Barta's bound for the XXZ model on a 10-site fragment of the face-centred cubic lattice

For 10 spins 1/2, H = Σ (−SᵢˣSⱼˣ − SᵢʸSⱼʸ − 0.5 SᵢᶻSⱼᶻ) over 16 bonds: 1–2, 1–3, 1–4, 1–5, 2–4, 2–6, 3–5, 3–7, 4–8, 5–9, 6–8, 6–10, 7–9, 7–10, 8–10, 9–10. Bound the lowest energy E with total Sᶻ = 0, and the step from E to the lowest energy with Sᶻ = 1.

Bounds are rounded outwards (lower ones down, upper ones up) unless marked “about”, and the stars' minima are rounded down. Errors and the step's range come from the printed bounds.

Every exchange element is −1/2, though the graph has odd loops, so E ≥ min Hψ/ψ for any ψ > 0 on the 252 configurations with 5 spins down. If a counts antiparallel bonds, ψ = 1 has Hψ/ψ = −2 − 0.25a. As a is at most 12 and averages 16×2×5×5/(10×9) = 80/9, −5 ≤ E ≤ −4.222.

Take ψ = tᵃ with t = 1.07. Exchanging an antiparallel bond's spins adds −½t^(the change in a) to the diagonal energy. The worst configuration at each a:
a | configurations | down spins of the worst | Hψ/ψ
12 | 18 | {1,5,6,7,8} | 1 − ½(3 + 4t⁻¹ + 2t⁻² + 2t⁻³ + t⁻⁴) ≥ −4.441
11 | 32 | {2,4,5,6,7} | 0.75 − ½(2t + 2 + 2t⁻¹ + 4t⁻² + t⁻³) ≥ −4.410
10 | 40 | {1,3,6,7,8} | 0.5 − ½(2t² + 2 + 6t⁻¹) ≥ −4.449
9 | 64 | {2,3,5,6,8} | 0.25 − ½(t³ + 2t² + t + 2 + 3t⁻¹) ≥ −4.445
8 | 52 | {1,3,5,6,8} | −½(2t⁴ + 4t + 2) ≥ −4.451
7 | 16 | {2,3,4,6,8} | −0.25 − ½(2t³ + 2t + 2 + t⁻³) ≥ −3.954
6 | 24 | {1,2,3,5,6} | −0.5 − ½(2t⁴ + 2t³ + 2t²) ≥ −4.181
4 | 6 | {1…5} | −1 − ½(4t⁴) ≥ −3.622
So E ≥ −4.451. Raising t worsens the row a = 8, and lowering it a = 10. Numerically, those values of a hold 16% and 19% of the true state's weight.

For comparison, a star of d bonds with Sᶻ = m has its lowest level at −Δ/4 − ½√((d+1)²/4 + (Δ² − 1)m²) if |m| ≤ (d − 1)/2, where Δ = −0.5 is the zz coupling. Its polarized states, at Δd/4, lie higher. H is half the sum of the stars of 3 and 4 bonds around every site, with the minima 0.125 − 4/4 and 0.125 − ½√(2.5² − 0.75×0.5²), so E ≥ ½(−8×0.875 − 2×1.107) = −4.607.

The eigenvector certifies −4.31136 ≤ E ≤ −4.31135. Barta's and Rayleigh's bounds, each optimized, with parameters counted after symmetry and errors relative to that upper end:
  tᵃ (1 parameter): −4.449 (3.2%) and −4.298 (0.31%)
  a factor per bond (3 parameters): −4.431 (2.8%) and −4.300 (0.26%)
  + pairs at distance 2 (6 parameters): −4.3193 (0.18%) and −4.31128 (0.0016%)
  + all pairs (6 parameters): −4.3193 (0.18%) and −4.31128 (0.0016%)
Rayleigh's best t is about 1.100, and at its unrounded value Barta's bound is about −4.7.

With 4 spins down, such functions give [−4.239, −4.21534]. So by them alone the step lies between −4.239 + 4.31128 = 0.07228 and −4.21534 + 4.3193 = 0.10396. That sector's eigenvector certifies [−4.21551, −4.21550], and the two eigenvectors narrow the difference to [0.09584, 0.09586].